The transverse-field Ising model on a 9-site fragment of the face-centred cubic lattice, at Γ = 4

With Pauli matrices on 9 sites, H = C − Γ Σ Xᵢ and C = Σ J ZᵢZⱼ over 14 bonds:
J = 2 on 1–2, 1–5, 2–5, 5–8, 5–9, 8–9
J = 1 on 1–6, 2–6, 4–8, 4–9
J = −1 on 3–4, 4–5, 5–6, 6–7
Bound the lowest energy E₀.

Bounds are rounded outwards (lower ones down, upper ones up), and the values g(b) are rounded down before they are summed. Errors come from the printed bounds.

C is least, −12, in 2 configurations, such as {3…7} down, which frustrates 1–2, 8–9. So −12 − 9×4 = −48 ≤ E₀ ≤ −36, the energy with every X = 1. Give each site half of its bonds' energy, of size at most ½Σ|J|. Xᵢ anticommutes with that, so E₀ ≥ −2×√(4² + 0.5²) − 2×√(4² + 2²) − 4×√(4² + 2.5²) − √(4² + 5²) ≥ −42.278.

No off-diagonal element is positive, so E₀ ≥ min Hψ/ψ over configurations, for any ψ > 0 (Barta). Take ψ = r^(C/2) with r = 0.8954. If flipping site i raises C by 2bᵢ, then Hψ/ψ = Σ g(bᵢ) with g(b) = −b/2 − 4×0.8954ᵇ, which is at least −6.326 at b = 10, −5.653 at 8, −5.062 at 6, −4.803 at 5, −4.572 at 4, −4.372 at 3, −4.207 at 2, −4.082 at 1, −4 at 0, −3.968 at −1, −3.99 at −2, −4.072 at −3, −4.223 at −4, −4.45 at −5, −4.762 at −6, −5.682 at −8, −7.076 at −10. The worst configuration at each value of C:
C | configurations | down spins of the worst | Hψ/ψ
−12 | 2 | {3…7} | g(10) + 2g(4) + 6g(1) ≥ −39.962
−10 | 12 | {3,4,5,6} | g(10) + g(4) + g(2) + 5g(1) + g(−1) ≥ −39.483
−8 | 34 | {4,5,6} | g(10) + 2g(2) + 4g(1) + 2g(−1) ≥ −39.004
−6 | 60 | {3,4,5} | g(8) + g(4) + 4g(1) + 2g(−1) + g(−2) ≥ −38.479
−4 | 72 | {3,4,5,7} | g(8) + g(4) + 3g(1) + 3g(−1) + g(−4) ≥ −38.598
−2 | 64 | {3,5,6} | g(8) + g(2) + 2g(1) + 4g(−1) + g(−4) ≥ −38.119
0 | 54 | {1,2} | g(4) + g(2) + 4g(1) + g(0) + 2g(−5) ≥ −38.007
2 | 56 | {1} | g(5) + g(2) + 2g(1) + g(0) + g(−1) + g(−2) + 2g(−5) ≥ −38.032
4 | 58 | {1,3} | g(5) + g(2) + g(1) + 2g(−1) + 2g(−2) + 2g(−5) ≥ −37.908
6 | 44 | {1,6} | g(3) + 2g(1) + g(0) + g(−1) + g(−2) + g(−4) + 2g(−5) ≥ −37.617
8 | 22 | {3,4,6,7} | 2g(2) + 2g(1) + 4g(−3) + g(−10) ≥ −39.942
10 | 12 | {3,4,6} | g(2) + g(1) + g(0) + g(−1) + 4g(−3) + g(−10) ≥ −39.621
12 | 12 | {4,6} | 2g(0) + 2g(−1) + 4g(−3) + g(−10) ≥ −39.3
14 | 8 | {3,6} | g(0) + 2g(−1) + g(−2) + 2g(−3) + 2g(−5) + g(−8) ≥ −38.652
16 | 2 | {3,7} | 2g(−1) + 2g(−2) + 4g(−5) + g(−6) ≥ −38.478
So Barta's bound is E₀ ≥ −39.962.

The eigenvector certifies −37.77199 ≤ E₀ ≤ −37.77198. It has mean X ≈ 0.96, and weight ≈ 0.018 on the 2 minima of C. Optimized Barta and Rayleigh bounds, with sizes counted after symmetry, and errors from that upper end relative to the 1.77198 that it gains below −36:
  log ψ ∝ C (1 parameter): −39.953 (123%) and −37.739 (1.9%)
  a weight per bond (5 parameters): −38.425 (37%) and −37.757 (0.85%)
  + ZᵢZⱼ at distance 2 (10 parameters): −37.978 (12%) and −37.77136 (0.035%)
  + all ZᵢZⱼ (13 parameters): −37.945 (9.8%) and −37.77146 (0.029%)
  + any function of each bᵢ (23 parameters): −37.796 (1.4%) and −37.77196 (<0.01%)
Minimizing ⟨H⟩ subject only to ⟨O†O⟩ ≥ 0 needs no enumeration. It gives −37.863 (5.1%; 43 moments) with O spanned by 1 and single Paulis, −37.863 (5.1%; 86 moments) with bond ZZ too and −37.77284 (0.049%; 429 moments, 0.3 s) with all bond strings.

The two simple lower bounds at other fields, each retuned, with wC shared out among the sites and the rest bounded by C's minimum:
Γ | w | anticommutation ≥ | r | Barta ≥ | E₀ ≤
0.25 | 0.05 | −13.92 | 0.66 | −13.09 | −12.20
1 | 0.3 | −19.56 | 0.769 | −17.39 | −14.79
3 | 0.85 | −34.67 | 0.871 | −31.89 | −29.29
10 | 1 | −92.84 | 0.9525 | −91.76 | −90.75